Enclosing the natural occupation numbers of H₂CLi

H₂CLi is planar (yz), with C–Li in that order along the twofold axis z. It has C–H = 1.11 Å, C–Li = 1.91 Å and ∠HCLi = 128°. Ĥ is the Coulomb Hamiltonian of 7 electrons (4 more are frozen) in 9 orbitals: 3a₁² 1b₂² 4a₁² 1b₁¹ of Hartree–Fock (ROHF) in cc-pVDZ, and the 5 virtual combinations with the largest summed exchange integrals with them. Its rounded integrals define a finite-basis problem, not the continuum one. Energies are in mEh, with totals counted from E(ROHF) = −46.398 Eh. The spin-averaged Fock levels are 3a₁ −776 (57% on C), 1b₂ −451 (53% on C), 4a₁ −332 (76% on C), 1b₁ −39 (89% on C), 2b₂ 893 (52% on H), 5a₁ 1017, 6a₁ 1376, 1a₂ 1377 and 2b₁ 1393. Percentages are uncertified weights of orbitals on sets of like atoms and, below, of vectors in excitations i → a of the ROHF determinant (only the largest are listed).

ψ is the lowest of 1512 ²B₁ states (in C₂v), and n₁ ≥ … ≥ n₉ are the eigenvalues of its spin-summed one-electron density matrix. Given sharp floors L under its energy and β under the next level, bound them from the energies E and occupations of trial states φ: configuration interaction truncated by excitation rank. Bounds are rounded outwards. Widths are taken from the printed bounds; other table entries, intermediate steps and diagnostics use unrounded values.

As an exception, sums of occupations come from their rounded bounds. The margin (±) from Weyl's inequality is rounded up.

The second ²B₁ level (87% 1b₂ → 2b₂), rounded down, is β = 783. A verified Cholesky factorization of Ĥ − β plus a rank-one term proves that only ψ lies below it (this step needs the whole matrix, and is not timed below). A converged Temple bound gives L ≈ −57.63847. By Eckart, the angle between φ and ψ has sin²θ ≤ (E − L)/(β − L). Half of any orbital's occupation is a probability, sin²α, and no measurement separates two states by more than their angle, so α moves by at most θ. By min–max this holds for each n_k.

CISD lies 1.1255 above L, so θ ≤ arcsin √(1.1255/840.638) ≈ 0.03660. Its n₅ = 0.0148 has α = 0.0860, so ψ's lies between 2 sin²(0.0860 − θ) and 2 sin²(0.0860 + θ), in [0.004, 0.030]. Its n₃ = 1.9830 has α = 1.4785, so ψ's lies between 2 sin²(1.4785 − θ) and 2 sin²(1.4785 + θ), in [1.966, 1.994]. Weyl's inequality with the trace distance gives only n₅ = 0.0148 ± 0.0732, which does not even prove it positive. The last column divides by the uncertified true n₅ = 0.0156.
φ | dimension | ms to find φ | E − L | θ ≤ | true θ (uncertified) | n₃ of φ | of ψ | n₅ of φ | of ψ | width/n₅
ROHF | 1 | <0.1 | 57.6 | 0.265 | 0.16 | 2 | [1.862, 2] | 0 | [0, 0.138] | 8.8
CIS | 12 | 0.3 | 53.1 | 0.255 | 0.15 | 1.9970 | [1.833, 2] | 0.0030 | [0, 0.167] | 11
CISD | 105 | 1 | 1.13 | 0.0366 | 0.017 | 1.9830 | [1.966, 1.994] | 0.0148 | [0.004, 0.030] | 1.7
CISDT | 447 | 23 | 0.548 | 0.0256 | 0.011 | 1.9825 | [1.971, 1.991] | 0.0151 | [0.007, 0.026] | 1.2
CISDTQ | 1002 | 200 | 0.00524 | 0.00250 | 0.00092 | 1.9820 | [1.9810, 1.9830] | 0.0156 | [0.0147, 0.0166] | 0.12
CISDTQ5 | 1389 | 590 | 0.000910 | 0.00105 | 0.00035 | 1.9820 | [1.98161, 1.98241] | 0.0156 | [0.01525, 0.01599] | 0.047

With CISDTQ5's θ ≤ 0.00105:
occupation | φ's natural orbital | in φ | α | in ψ
n₁ | 76% 3a₁ | 1.9896 | 1.4986 | [1.98929, 1.98990]
n₂ | 76% 4a₁ | 1.9846 | 1.4831 | [1.98427, 1.98501]
n₃ | 100% 1b₂ | 1.9820 | 1.4758 | [1.98161, 1.98241]
n₄ | 100% 1b₁ | 0.9995 | 0.7851 | [0.9974, 1.0016]
n₅ | 100% 2b₂ | 0.0156 | 0.0885 | [0.01525, 0.01599]
n₆ | 99% 5a₁ | 0.0128 | 0.0801 | [0.01246, 0.01314]
n₇ | 99% 6a₁ | 0.0056 | 0.0529 | [0.00538, 0.00583]
n₈ | 100% 2b₁ | 0.0053 | 0.0514 | [0.00507, 0.00551]
n₉ | 100% 1a₂ | 0.0050 | 0.0498 | [0.00475, 0.00517]

The weak occupations, from n₅ on, add up to [0.0429, 0.0457], while 7 less the others gives [0.0410, 0.0475]. Between 0.02 and 1.98, a common rule for choosing active orbitals, lies n₄, and provably no others. Lowering L by 0.1 would widen n₅ to [0.0119, 0.0198], by 1 to [0.005, 0.031] and by 10 to [0, 0.077].

Varying C–Li, with new orbitals, CISDTQ5 gives:
C–Li | E − L | β − L | θ ≤ | n₃ of φ | of ψ | n₅ of φ | of ψ
1.70 Å | 0.00110 | 843 | 0.00115 | 1.9820 (1b₂) | [1.98153, 1.98240] | 0.0162 (2b₂) | [0.01581, 0.01664]
1.91 Å | 0.000910 | 841 | 0.00105 | 1.9820 (1b₂) | [1.98161, 1.98241] | 0.0156 (2b₂) | [0.01525, 0.01599]
2.20 Å | 0.000774 | 837 | 0.000962 | 1.9819 (1b₂) | [1.98156, 1.98230] | 0.0151 (2b₂) | [0.01480, 0.01548]
2.60 Å | 0.000764 | 833 | 0.000958 | 1.9818 (1b₂) | [1.98142, 1.98216] | 0.0149 (2b₂) | [0.01455, 0.01521]
3.10 Å | 0.000886 | 830 | 0.00104 | 1.9817 (1b₂) | [1.98126, 1.98206] | 0.0148 (2b₂) | [0.01448, 0.01520]